A two-dimensional donor in a disc with a magnetic field: Temple and Lehmann bounds

In effective atomic units, H = ½(−i∇ + A)² − 2/r acts in the 2D continuum region r < 4, with ψ = 0 at r = 4. The vector potential A_φ = 0.25r describes a uniform field B = 0.5. States go as e^(imφ). Enclose E, the lowest level with m = −1. Levels are counted within that sector.

Bounds, including intermediate ones, are rounded outwards (lower ones down, upper ones up). Gaps and percentages come from the printed numbers.

If E < ρ ≤ E₂, the second level, then (H − E)(H − ρ) ≥ 0. That gives Temple's E ≥ ⟨H⟩ − variance/(ρ − ⟨H⟩) whenever ⟨H⟩ < ρ. Here ½(m/r + A_φ)² = 0.5/r² − 0.25 + 0.03125r². The terms −0.25 + 0.03125r² are at least −0.25. Removing the wall at r = 4 lowers every level, to the Coulomb level n = 1 + 3/2 = 5/2, so E₂ ≥ −2²/(2·2.5²) − 0.25 = −0.5700. A share 0.76 of the kinetic energy holds −2/r above its level n = 3/2, −(8/9)/0.76. The other 0.24 sees the empty cavity, whose second level exceeds 1.538, so E₂ ≥ 0.24·1.538 − (8/9)/0.76 − 0.25 ≥ −1.051. The tangent 2/r ≤ (15/32)/r² + 32/15 turns the empty cavity's Bessel order 1 into 1/4. That function's second positive zero exceeds 5.906, so E₂ ≥ 5.906²/32 − 32/15 − 0.25 ≥ −1.294. Rounding down, take ρ = −0.6.

Put r = 4x and write the radial function as r f(x). On 0 < x < 1,
  Hf = [−x f″ − 3f′ − (16 + 8x − 16x³)f]/(32x).
The measure is x³ dx, and f needs f(1) = 0. The first four basis functions are
  f₁ = 1 − x,  Hf₁ = −(13/32)/x + 1/4 + (1/4)x + ½x² − ½x³
  f₂ = x − x²,  Hf₂ = −(3/32)/x − 1/4 + (1/4)x + (1/4)x² + ½x³ − ½x⁴
  f₃ = x² − x³,  Hf₃ = −1/4 − (1/32)x + (1/4)x² + (1/4)x³ + ½x⁴ − ½x⁵
  f₄ = x³ − x⁴,  Hf₄ = −(15/32)x + (1/4)x² + (1/4)x³ + (1/4)x⁴ + ½x⁵ − ½x⁶
i, j | ⟨fᵢ, fⱼ⟩ | ⟨fᵢ, Hfⱼ⟩ | ⟨Hfᵢ, Hfⱼ⟩
1, 1 | 1/60 | −9/896 | 233/18432
1, 2 | 1/105 | −163/40320 | 5303/788480
2, 2 | 1/168 | −7/5760 | 11203/2365440
1, 3 | 1/168 | −1/576 | 21911/4730880
2, 3 | 1/252 | −29/221760 | 14345/3354624
3, 3 | 1/360 | 7/14080 | 38281/8386560
1, 4 | 1/252 | −23/31680 | 63821/16773120
2, 4 | 1/360 | 23/73920 | 71011/16773120
3, 4 | 1/495 | 565/768768 | 5003/1013760
4, 4 | 1/660 | 187/209664 | 39607/7096320

Alone, f₁ has ⟨H⟩ = −135/224 ≈ −0.60268 and variance 0.3952. Subtracting 0.3952/0.00268 ≈ 147.5 gives E ≥ −149.
The 2×2 secular equation 3456ε² + 1236ε − 1681 = 0 has roots −0.89880 and 0.54117 (rounded up), so E ≤ −0.89880. Lehmann's vector, which maximizes the Temple bound, is near
  f = f₁ − f₂ = 1 − 2x + x²,
  Hf = −(5/16)/x + 1/2 + (1/4)x² − x³ + ½x⁴,
with ⟨H⟩ = −8/9 ≈ −0.889 and variance 0.3092. Subtracting 0.3092/0.289 ≈ 1.07 gives E ≥ −1.96.
The 3×3 secular equation 743424ε³ − 1195392ε² − 1779964ε + 226851 = 0 has roots −1.0232, 0.11869 and 2.5126 (rounded up), so E ≤ −1.0232. Lehmann's vector is near
  f = 7f₁ − 13f₂ + 7f₃ = 7 − 20x + 20x² − 7x³,
  Hf = −(13/8)/x + 13/4 − (55/32)x + 2x² − (33/4)x³ + 10x⁴ − (7/2)x⁵,
with ⟨H⟩ = −74319/76736 ≈ −0.9685 and variance 0.1606. Subtracting 0.1606/0.3685 ≈ 0.4358 gives E ≥ −1.405.
The 4×4 secular equation ε⁴ − 6.38702ε³ + 2.11748ε² + 9.73034ε − 0.764905 ≈ 0 has roots −1.0518, 0.077603, 1.6371 and 5.7243 (rounded up), so E ≤ −1.0518. Lehmann's vector is near
  f = 19f₁ − 60f₂ + 69f₃ − 27f₄ = 19 − 79x + 129x² − 96x³ + 27x⁴,
  Hf = −(67/32)/x + 5/2 + (1/4)x + 5x² − 29x³ + (231/4)x⁴ − 48x⁵ + (27/2)x⁶,
with ⟨H⟩ ≈ −1.0452 and variance 0.04823. Subtracting 0.04823/0.4452 ≈ 0.1083 gives E ≥ −1.154.

More polynomials close the gap, which is given relative to Δ = E₂ − E ≈ 1.13:
functions | Ritz upper | Temple with Ritz's vector | Lehmann lower | gap/Δ | seconds
1 | 0 | −149 | −149 | 130 | 0.001
2 | −0.89 | −2.27 | −1.85 | 0.85 | 0.002
3 | −1.02 | −1.53 | −1.37 | 0.31 | 0.004
4 | −1.051 | −1.169 | −1.142 | 0.081 | 0.005
6 | −1.05559 | −1.05664 | −1.05623 | 5.7e-4 | 0.008
8 | −1.0556028 | −1.0556057 | −1.0556043 | 1.3e-6 | 0.009
11 | −1.055602832834 | −1.055602832934 | −1.055602832873 | 3.5e-11 | 0.02

The lower bound that each floor gives, with four functions (the last is min Hψ/ψ for a polynomial with one node):
floor | ρ | Lehmann
free atom | −0.57 | −1.1358
shared kinetic energy | −1.051 | −60.7576
inverse-square tangent | −1.294 | no bound
local energy | 0.07 | −1.0823
At ρ = −0.6, raising the lower bound from −1.142 to −1.055602832873 closes 95% of the 4-function gap.

The sector's lowest level of H + gr² is concave in g, with slope ⟨r²⟩. Local-energy bounds put it above −1.0534380 at g = 0.001, above −1.0577744 at g = −0.001 and below −1.0556028 at g = 0. The two chords give 2.1648 ≤ ⟨r²⟩ ≤ 2.1716.